28 strictly correlated electrons in a dome-shaped dot with a dome-shaped core

In the continuous plane, 28 electrons have a density ρ that is the sum of a part ∝ √(1 − r²/4) for r < 2, holding 3, and a part ∝ (1 − r²/100) for r < 10, holding 25. Pairs at distance d repel with w = 1/d. V is the least mean repulsion of any plan, a joint distribution of the 28 positions with density ρ.

Bounds on V are rounded outwards (lower ones down, upper ones up), and percentages come from the printed numbers unless stated otherwise.

A first bound uses only ∫r²ρ = 3·1.6 + 25·(100/3) = 12572/15. As Σ_{i<j} d² = 28Σ|r_i|² − |Σr_i|², the mean d² of the 378 pairs is at most (2/27)·(12572/15) ≈ 62.1, and since w is falling and convex in d², V is at least 378 times w at that d²: V ≥ 47.9.

Upper bounds. The mean number N(r) within r is 1, 2, … at r = 0.796, 1.15, 1.43, 1.70, 2.02, 2.49, 2.89, 3.25, 3.58, 3.89, 4.19, 4.47, 4.75, 5.02, 5.28, 5.54, 5.80, 6.06, 6.32, 6.59, 6.86, 7.14, 7.43, 7.75, 8.08, 8.47, 8.94. Cut ρ into 2800 thin annuli of equal weight, deal them into 100 equally likely configurations, optimize each one's angles and rotate it at random. Placing electrons at N(r) = t, 1 + t, 2 + t, … for 0 < t < 1 gives V ≤ 68.765, the zigzag t, 2 − t, 2 + t, 4 − t, 4 + t, … gives 68.687, and annealing the deal gives 68.614 (22 s).

Lower bounds. Suppose w ≥ g = u(r) + u(r′) + Σ_{l≤L} K_l(r, r′) cos lθ at all radii and mutual angles θ, where each kernel K_l is positive semidefinite. Summed over all pairs and self-pairs, its term is a sum of squared multipole moments, which average at least those of ρ (zero for l > 0). So V ≥ 27∫ρu + ½∬ρρK₀ − ½Σ∫ρK_l(r, r). A semidefinite program finds g in 22 radial splines, and interval arithmetic checks it everywhere, lowering it slightly where needed. Gaps to the best plan are relative to its repulsion:
L | unknowns | V ≥ | gap | time | g at r = r′ = 5
0 | 253 | 46.278 | 33% | 4 s | 0.100
1 | 506 | 59.051 | 14% | 6 s | 0.141 + 0.064 cos θ
2 | 759 | 63.989 | 6.7% | 6 s | 0.166 + 0.101 cos θ + 0.035 cos 2θ
3 | 1012 | 66.257 | 3.4% | 6 s | 0.183 + 0.127 cos θ + 0.056 cos 2θ + 0.021 cos 3θ
4 | 1265 | 67.382 | 1.8% | 9 s | 0.195 + 0.146 cos θ + 0.073 cos 2θ + 0.035 cos 3θ + 0.013 cos 4θ
6 | 1771 | 68.279 | 0.49% | 18 s | 0.211 + 0.172 cos θ + 0.094 cos 2θ + 0.053 cos 3θ + 0.028 cos 4θ + 0.013 cos 5θ + 0.005 cos 6θ
8 | 2277 | 68.513 | 0.15% | 23 s | 0.219 + 0.185 cos θ + 0.105 cos 2θ + 0.062 cos 3θ + 0.036 cos 4θ + 0.020 cos 5θ + 0.010 cos 6θ + 0.004 cos 7θ + 0.001 cos 8θ
12 | 3289 | 68.549 | 0.095% | 40 s | 0.221 + 0.189 cos θ + 0.109 cos 2θ + 0.066 cos 3θ + 0.039 cos 4θ + 0.022 cos 5θ + 0.012 cos 6θ + 0.006 cos 7θ + 0.002 cos 8θ + 0.001 cos 9θ
Terms of g under 0.0005 in size are left out.

So 68.549 ≤ V ≤ 68.614. What follows is uncertified. In the best plan, multipole fluctuations account for 2% of the unrounded gap (l = 0), 2% (l = 1), 3% (l = 2) and 3% (l = 4). The rest is any other l, w − g on the plan's pairs, and discretization.

The bound's derivative approximates the Kantorovich potential v = δV/δρ; a trap −v would balance the repulsion. The last three columns are averages over the best plan, for an electron at r and for the count within r:
r | N(r) | ρ | v − v(9.5) | r² × outward force | distance to nearest neighbour | count's variance
0.35 | 0.20 | 0.51 | 5.03 | 0.03 | 1.5 | 0.2
0.61 | 0.59 | 0.50 | 4.93 | 0.18 | 1.4 | 0.2
1.6 | 3.62 | 0.37 | 4.21 | 2.15 | 1.6 | 0.2
2.7 | 6.51 | 0.15 | 3.35 | 4.94 | 2.0 | 0.7
3.7 | 9.38 | 0.14 | 2.74 | 7.63 | 2.4 | 0.9
4.6 | 12.46 | 0.13 | 2.27 | 10.77 | 2.8 | 0.4
5.4 | 15.45 | 0.11 | 1.86 | 14.72 | 2.9 | 2.4
6.2 | 18.53 | 0.098 | 1.45 | 19.93 | 2.9 | 0.6
7 | 21.50 | 0.081 | 1.05 | 23.99 | 3.3 | 1.2
7.9 | 24.47 | 0.060 | 0.627 | 27.41 | 3.4 | 0.4
9.2 | 27.41 | 0.024 | 0.106 | 29.51 | 3.9 | 0.4
9.5 | 27.76 | 0.016 | 0 | 29.81 | 4.1 | 0.2

How closely the rounded series for g follow w at r = r′ = 5 (rounded and not yet lowered, they can slightly exceed it):
θ | w | L = 1 | L = 2 | L = 4 | L = 12
15° | 0.766 | 0.203 | 0.294 | 0.430 | 0.567
30° | 0.386 | 0.196 | 0.271 | 0.351 | 0.382
45° | 0.261 | 0.186 | 0.237 | 0.260 | 0.260
60° | 0.200 | 0.173 | 0.199 | 0.190 | 0.200
75° | 0.164 | 0.158 | 0.162 | 0.151 | 0.164
90° | 0.141 | 0.141 | 0.131 | 0.135 | 0.141
105° | 0.126 | 0.124 | 0.110 | 0.125 | 0.127
120° | 0.115 | 0.109 | 0.098 | 0.114 | 0.117
150° | 0.104 | 0.086 | 0.096 | 0.099 | 0.104
180° | 0.100 | 0.077 | 0.100 | 0.100 | 0.099

Each program's dual is a relaxed pair distribution. In any plan 28 + 2⟨Σ_{i<j} cos lθ⟩ is a mean square, but these distributions need to keep it nonnegative only for l ≤ L:
l | L = 1 | L = 2 | L = 4 | L = 12 | plan
1 | 0.2 | 0.1 | 0.2 | 0.1 | 0.1
2 | −718 | 1.4 | 0.6 | 1.0 | 1.1
3 | 108 | −694 | 1.8 | 1.8 | 2.2
4 | 754 | 131 | 4 | 1.2 | 1.7
5 | −100 | 77 | −576 | 12 | 15
6 | −665 | 690 | 150 | 8 | 9